Certifying the spin gap of a C₁₂H₁₂ non-Kekulé diradical with one hexagon in the Pariser–Parr–Pople model

The molecule is C₁₂H₁₂, with the SMILES [CH2]c1cc(C=C)cc([CH2])c1C=C. Its 12 carbons, numbered in that order, have one π orbital each, and the 12 bonds are 1–2–3–4–5–6, 7–8–9, 10–11–12, 2–10, 4–7 and 8–10. The Hamiltonian is H = −t Σ hᵢⱼ + U Σ nᵢ↑nᵢ↓ + Σ Vᵢⱼ(nᵢ − 1)(nⱼ − 1), where hᵢⱼ = Σσ (c†ᵢσ cⱼσ + h.c.) hops along a bond. Here t = 2.4 eV and U = 11.13 eV. The geometry is idealized as flat, with bonds of 1.4 Å, regular rings, radial bonds from the rings and 120° angles in the chains; 7–4–5–6 and 2–10–11–12 are trans. The last sum has each pair of atoms once. At r Å apart, Vᵢⱼ is the Mataga–Nishimoto form U/(1 + Ur/14.4) rounded to 0.01 eV, which at the shortest distances gives 5.35 eV at 1.40 Å, 3.87 eV at 2.425 Å and 3.52 eV at 2.80 Å.

For 12 π electrons in this finite lattice model, E(S) is the lowest energy with total spin S. Which spin lies lowest, and by how much?

Bounds are rounded outwards (lower ones down, upper ones up). Gaps and ratios come from the rounded numbers.

The Hückel levels are ±5.6121, ±4.0960, ±3.3941, ±2.6303, ±1.5520 and 0 (twice) eV, so 12 free electrons leave an open shell, with two in the two orbitals at 0 eV. That level is spanned by |1⟩ − |3⟩ + |7⟩ − |9⟩ and 2|1⟩ − |3⟩ + |7⟩ − |10⟩ + |12⟩. Atoms 1, 3, 5, 7, 9, 10 and 12 form one sublattice, against five in the other, so Ovchinnikov's rule suggests S = 1. The table has the first four of the seven possible spins.

S | multiplets | free electrons | E(S) ≤ (Lanczos vector)
0 | 226,512 | −34.57 | −20.572
1 | 382,239 | −34.57 | −21.049
2 | 196,625 | −31.47 | −19.127
3 | 44,044 | −26.20 | −15.937

The trial states suggest Δ = E(0) − E(1) ≈ 0.477 eV, but a positive lower bound on Δ needs a lower bound on E(0) above −21.049 eV. We minimize ⟨H⟩ over moments for which ⟨A†B⟩ is a positive semidefinite matrix, and verify the dual solution in interval arithmetic. The sector enters as ⟨A†Z⟩ = 0 for Z = Σnᵢ − 12 and the total Sᶻ − S and S⁺, which annihilate a multiplet's top state. Moments are averaged over particle–hole conjugation. Rung 0 draws A and B from 1, cᵢσ, nᵢ, nᵢ↑nᵢ↓, cᵢ↑cᵢ↓ and the spins Sᵢ, and each later rung adds a family, all together with adjoints, spin-rotated images and i ↔ j.

rung | added | moments | seconds | E(0) ≥ | E(1) ≥ | Δ ≥ | Δ ≤
0 | – | 311 and 552 | 0.2 | −34.570 | −34.570 | −13.521 | 13.998
1 | nᵢ↓cᵢ↑ on the 12 atoms | 408 and 750 | 0.4 | −24.906 | −24.318 | −3.857 | 3.746
2 | c†ᵢσ cⱼσ′ and cᵢσ cⱼσ′ on the 12 bonds | 876 and 1864 | 4.0 | −23.080 | −22.477 | −2.031 | 1.905
3 | Sᶻᵢcⱼ↑ + S⁻ᵢcⱼ↓ on the 12 bonds | 1216 and 2544 | 9.8 | −21.943 | −21.841 | −0.894 | 1.269
4 | nᵢcⱼ↑ on the 12 bonds | 1756 and 3640 | 25 | −21.816 | −21.687 | −0.767 | 1.115

No rung proves Δ > 0: the last leaves 1.244 eV between the bounds on E(0), which is 2.6 times the expected gap. The differences of each rung's two lower bounds, −0.588, −0.603, −0.102 and −0.129 eV from rung 1 on, are only estimates, and rungs 1, 2, 3 and 4 have the sign opposite to the trial states'.

Fixing Sᶻ = 0 alone could never prove this order, since the triplet has such a component too. At rung 2 the bound with no condition on the spin is −23.155 eV, against −23.080 eV for S = 0.

Some uncertified moments at rung 4, beside the trial states', are:

moment | S = 0, optimum | S = 0, trial | S = 1, optimum | S = 1, trial
⟨Sᶻ₁⟩ | 0.000 | 0.000 | 0.305 | 0.330
⟨Sᶻ₂⟩ | 0.000 | 0.000 | −0.063 | −0.097
⟨Sᶻ₃⟩ | 0.000 | 0.000 | 0.147 | 0.180
⟨Sᶻ₄⟩ | 0.000 | 0.000 | −0.034 | −0.077
⟨Sᶻ₅⟩ | 0.000 | 0.000 | 0.016 | 0.032
⟨Sᶻ₆⟩ | 0.000 | 0.000 | −0.007 | −0.048
⟨Sᶻ₇⟩ | 0.000 | 0.000 | 0.147 | 0.182
⟨Sᶻ₈⟩ | 0.000 | 0.000 | −0.062 | −0.096
⟨h₁₂⟩ | 1.114 | 0.782 | 1.092 | 1.119
⟨h₂₃⟩ | 1.010 | 1.155 | 1.026 | 0.981
⟨h₂,₁₀⟩ | 0.926 | 1.025 | 0.921 | 0.918
⟨h₃₄⟩ | 1.121 | 1.125 | 1.107 | 1.131
⟨h₄₅⟩ | 0.755 | 0.692 | 0.769 | 0.689
⟨h₄₇⟩ | 1.119 | 1.130 | 1.104 | 1.127
⟨h₅₆⟩ | 1.576 | 1.602 | 1.553 | 1.601
⟨h₇₈⟩ | 1.011 | 1.149 | 1.026 | 0.980
electrons per orbital at −2.6303 | 1.858 | 1.839 | 1.854 | 1.850
electrons per orbital at −1.5520 | 1.795 | 1.766 | 1.756 | 1.786
electrons per orbital at 0.0000 | 1.000 | 1.000 | 1.000 | 1.000
electrons per orbital at 1.5520 | 0.205 | 0.234 | 0.244 | 0.214

For the plain Hubbard model on the same graph, in units of t, the first rungs give these lower bounds on Δ.

model | E(1) ≤ | E(0) ≤ | difference | rung 1 | rung 2 | rung 3
Hubbard, U = 1t | −11.823 | −11.729 | 0.094 | −0.338 | −0.337 | −0.116
Hubbard, U = 2t | −9.698 | −9.550 | 0.148 | −0.686 | −0.664 | −0.228
Hubbard, U = 4t | −6.686 | −6.488 | 0.198 | −1.170 | −1.062 | −0.370